Young-diagram inequalities for the SU(3) comb on a J₁–J₂ backbone

For each n ∈ ℤ, the sites aₙ and bₙ have three states (colours), P swaps two sites, and

H = Σₙ [2 [P(aₙ, aₙ₊₁) + P(aₙ, aₙ₊₂)] + 3 P(aₙ, bₙ)].

Bound the ground-state energy per cell, e, in exact rationals.

Bounds and percentage ranges are rounded outwards (lower ends down, upper ends up), but values after ≈ are rounded to the nearest. The gap and percentages come from the printed bounds.

Averaged over n, let x = ⟨P(aₙ, aₙ₊₁)⟩, y = ⟨P(aₙ, bₙ)⟩ and z = ⟨P(aₙ, aₙ₊₂)⟩, so that e = 2x + 3y + 2z. A block here is two groups of sites, with one coupling inside each and one between them. The sum P(A) of all swaps in a group equals Σ(column − row) over the boxes of its Young diagram, which has at most three rows and is written by row lengths. The swaps across are P(A; B) = P(A ∪ B) − P(A) − P(B), and α⊗β → γ gives the diagrams of A, B and A ∪ B. A block's lowest level is a linear inequality on the means, and a linear program combines these.

Single bonds give x ≥ −1, y ≥ −1 and z ≥ −1, so e ≥ −2 − 3 − 2 = −7. Such blocks of three gain nothing in x, y and z alone.

Blocks of four sites:
- P(a₁, a₄; a₂, a₃) is least for [11]⊗[2] → [211], at −2 + 1 − 1 = −2, tied with [2]⊗[11] → [211] and [2]⊗[2] → [22], so x + z ≥ −1 (the last optimum had −2).
Then e = 2(x + z) + 3y ≥ −2 − 3 = −5. An optimal point is x = −1/2, y = −1, z = −1/2.

Blocks of five sites:
- P(a₁, b₂, a₃, a₄; a₂) is least for [22]⊗[1] → [221], at −2 − 0 = −2, tied with [31]⊗[1] → [311], so 2x + y + z ≥ −2 (was −5/2).
- P(a₁, a₂, b₃, a₅; a₃) is least for [22]⊗[1] → [221], at −2 − 0 = −2, tied with [31]⊗[1] → [311], so x + y + 2z ≥ −2 (was −5/2).
Then e = (2/3)(2x + y + z) + (2/3)(x + y + 2z) + (5/3)y ≥ −4/3 − 4/3 − 5/3 = −13/3 ≈ −4.3333. An optimal point is x = −1/3, y = −1, z = −1/3.

Blocks of six sites:
- P(a₁, a₂, b₃, a₄, a₅; a₃) is least for [32]⊗[1] → [321], at 0 − 2 = −2, tied with [41]⊗[1] → [411], so 2x + y + 2z ≥ −2 (was −7/3).
Then e = (2x + y + 2z) + 2y ≥ −2 − 2 = −4. An optimal point is x = 0, y = −1, z = −1/2.

All two-group blocks of up to six among nine consecutive sites (ordered a₁, b₁, a₂, …), with 13 unknowns, stay at −4.

From above, take products of antisymmetrized blocks. A swap is −1 inside one, and between blocks its mean is the chance of equal colours. Periods of 1, 2, 3 and 4 cells were searched.
- Single sites, repeated every three cells: give colour 1 to a₁, b₂, b₃, colour 2 to b₁, a₂ and colour 3 to a₃. Then x = 0, y = 0 and z = 0, so e ≤ 0.
- Pairs, repeated every three cells: antisymmetrize a₁b₁ in colours {1, 2}, a₂b₂ in colours {1, 3} and a₃b₃ in colours {2, 3}. Then x = 1/4, y = −1 and z = 1/4, so e ≤ −2.
- Up to three sites: nothing lower was found.

Numerically, weighted clusters of 9 sites certify e ≥ −3.293 (1 s), and a matrix-product state of bond dimension 32 certifies e ≤ −2.757 (4 s). The gap between the rational bounds −4 and −2 is 2.00, about 39% of the best upper bound's depth below the infinite-temperature energy of 7/3. By the numerical bounds, the rational lower bound's own error is 35 to 63% of that gap.

The matrix-product state has x = −0.006, y = −0.839 and z = −0.114 (uncertified). Its excess over −4, which includes its own error, is the sum of each inequality's slack times its multiplier:

inequality | slack | multiplier | product
2x + y + 2z ≥ −2 | 0.921 | 1 | 0.921
y ≥ −1 | 0.161 | 2 | 0.322

These products, from the rounded means, add up to 1.243.

With coupling J on the x and z bonds, e = Jx + 3y + Jz. The inequalities above give:

J | optimal x, y, z | e ≥
0 to 6 | 0, −1, −1/2 | −3 − (1/2)J
6 to 12 | 0, 0, −1 | −J